Two-dimensional He₂³⁺ at a bond length of 0.4 in a trap: finding a lower bound with a short, complete proof

An electron moves in the xz plane around two fixed nuclei on the z axis: A, of charge 2, at z = −0.2, and B, of charge 2, at z = 0.2. Its distances are a from A, b from B and r from the origin. A harmonic trap of frequency 5 is centred on the origin. E is the ground-state energy. In atomic units, without the constant Coulomb energy between A and B,
  H = −∇²/2 + V, with V = −2/a − 2/b + 25r²/2.
A large variational calculation gives E ≈ −14.72014 (computed). The task is to prove a lower bound without a basis set.

Use the elliptic coordinates λ = 5(a + b)/2 and μ = 5(a − b)/2, and let p = λ² − μ², so that λ ≥ 1, −1 ≤ μ ≤ 1 and V = (−1 + λ² + μ²)/2 − 20λ/p. The lowest state is unique and has no nodes, so it is a function of λ and μ that is even in μ. With Δ = ∇²,
  |∇λ|² = 25(λ² − 1)/p, |∇μ|² = 25(1 − μ²)/p, ∇λ·∇μ = 0, Δλ = 25λ/p, Δμ = −25μ/p.

The local energy of φ = exp(−S) is
  W = Hφ/φ = V + ΔS/2 − |∇S|²/2.
For any state ψ of this form, integration by parts gives ⟨ψ|H − W|ψ⟩ = ∫|∇ψ − ψ∇φ/φ|²/2 ≥ 0, so E ≥ inf W (Barta's inequality). Here S must be finite inside the region. It may have cusps, but no kink across a line, which would add a delta function to W. To be checked by hand, the proof must be short, so allow at most 25 terms in the numerator of W minus a constant, as one fraction in λ and μ. Limits are for ε → 0⁺. Proved bounds are rounded outwards.

A beam search adds simple terms to S one at a time, within that limit, with constants sized from the variational calculation. At each step it keeps up to three forms of S, judged by their gap to the computed E and the length of the numerator, and in all it tries about 170. The steps below retrace the start of the winning form, and show in hindsight that all but the last fall short of the final bound. Each new term is compared with others that are picked afterwards, from those that do clearly worse, or from the best few of those that are too long for the search.

Start with S = αλ, for which
  W = −25α²(λ² − 1)/(2p) + (−1 + λ² + μ²)/2 + 5(5α − 8)λ/(2p).
A search over simple configurations finds a few that bound inf W from above.
  At λ = 1 + ε, μ = 1 (at B), εW tends to C₁ = 25α/4 − 10, which must not be negative.
  At λ = 1.5, μ = 1 (on the axis, 0.10 from B), W is W₁ = −25α²/2 + 15α − 183/8.
So inf W ≤ W₁ + 3C₁ = −25α²/2 + 135α/4 − 423/8 = −963/32 − (20α − 27)²/32. Whatever the coefficients, that is at most −30.

Some candidates for a term βf, with all the coefficients optimized (computed):
  f | terms in the numerator | best β | inf W
  μ²/λ | 12 | −0.41 | −19.4
  1/(3 + λ + μ) + 1/(3 + λ − μ) | 48 | −13 | −23.8
  μ² | 6 | −0.30 | −15.9
The winning form has f = μ², for which Δf = 50(1 − 2μ²)/p, so that S = αλ + βμ² and
  W = 25β(1 − μ²)/p − 25α²(λ² − 1)/(2p) + (−1 + λ² + μ²)/2 + 5(5α − 8)λ/(2p) − 25βμ²/p − 50β²μ²(1 − μ²)/p.
A search over simple configurations finds a few that bound inf W from above.
  At λ = 1.25, μ = 0.75 (0.10 from B), W is W₁ = −225α²/32 − 1575β²/128 + 125α/8 − 25β/8 − 391/16.
  At λ = 1.25, μ = 1 (on the axis, 0.050 from B), W is W₂ = −25α²/2 + 250α/9 − 400β/9 − 12575/288.
So inf W ≤ 7W₁/8 + W₂/8 = −1975α²/256 − 11025β²/1024 + 9875α/576 − 4775β/576 − 61841/2304, which is concave. Whatever the coefficients, that is at most −15.7.

Some candidates for a term γf, with all the coefficients optimized (computed):
  f | terms in the numerator | best γ | inf W
  μ²/(1 + μ²) | 22 | −0.063 | −15.62
  λ² | 7 | 0.049 | −15.20
  ln(3 + λ + μ) + ln(3 + λ − μ) | 25 | −0.72 | −15.31
  λμ² | 10 | no gain (meaning under about 1% of what is left to gain)
  1/(3 + λ + μ) + 1/(3 + λ − μ) | 49 | 1.3 | −15.37
  ln(1 + μ²) | 14 | −0.091 | −15.56
The winning form has f = λ², for which Δf = 50(2λ² − 1)/p, so that S = αλ + βμ² + γλ².
The winning form has one more term, μ⁴, which raises inf W to about −14.768 (computed). But no short proof is found beyond this step, so stop here.
This step's optimum has α ≈ 0.970, β ≈ −0.284 and γ ≈ 0.0494. To leave room to round the coefficients, aim for E ≥ −15.25.

Round the coefficients to fractions one at a time, optimizing the rest again. Repeat with larger denominators, and keep the shortest proof found. With S = 0.97λ − 0.29μ² + 0.05λ²,
  p(V + 15.25) = −20λ + 14.75λ² + 0.5λ⁴ − 14.75μ² − 0.5μ⁴
  pΔS/2 = −1.25 + 12.125λ + 2.5λ² + 14.5μ² − 7.25
  p|∇S|²/2 = 12.5(0.97 + 0.1λ)²(λ² − 1) + 4.205μ²(1 − μ²)
The variables separate, as p(W + 15.25) = F + G with
  F = 10.51125 − 5.45λ + 5.61375λ² − 2.425λ³ + 0.375λ⁴
  G = −7.25 − 4.455μ² + 3.705μ⁴
Numerically, F is lowest near λ = 1.00, at 8.625, and G near μ = 0.78, at −8.589. As p > 0, it is enough to prove F ≥ 8.6 and G ≥ −8.6.
Clearing the denominators of F,
  N = 800(F − 8.6) = 1529 − 4360λ + 4491λ² − 1940λ³ + 300λ⁴
Put λ = 1 + v, with v ≥ 0. Then
  N = 20 + 2v + 471v² − 740v³ + 300v⁴
Rounding each coefficient down gives N ≥ 2Q, where
  Q = 10 + v + 235v² − 370v³ + 150v⁴
    Its terms come closest to cancelling near v = 1.3, so try simple squares, including some that are small there, and choose among them by linear programming:
    = (7 + 9v + 189v²)(9 − 7v)²/63 + 1 + 24v/7 + 41v²/9 + v³ + 3v⁴
Clearing the denominators of G,
  M = 200(8.6 + G) = 270 − 891μ² + 741μ⁴
Using the symmetry, take 0 ≤ μ ≤ 1. Then
  M = 270 − 891μ² + 741μ⁴
    Its terms come closest to cancelling near μ² = 0.6, so try simple squares, including some that are small there, and choose among them by linear programming:
    = 208(3 − 5μ²)²/7 + 2(1 − μ⁴) + 4/7 + 3μ²/7 + μ⁴/7
In the final forms, every term is a product of squares and of factors that are nonnegative in the allowed ranges, so W ≥ −15.25 everywhere, and E ≥ −15.25.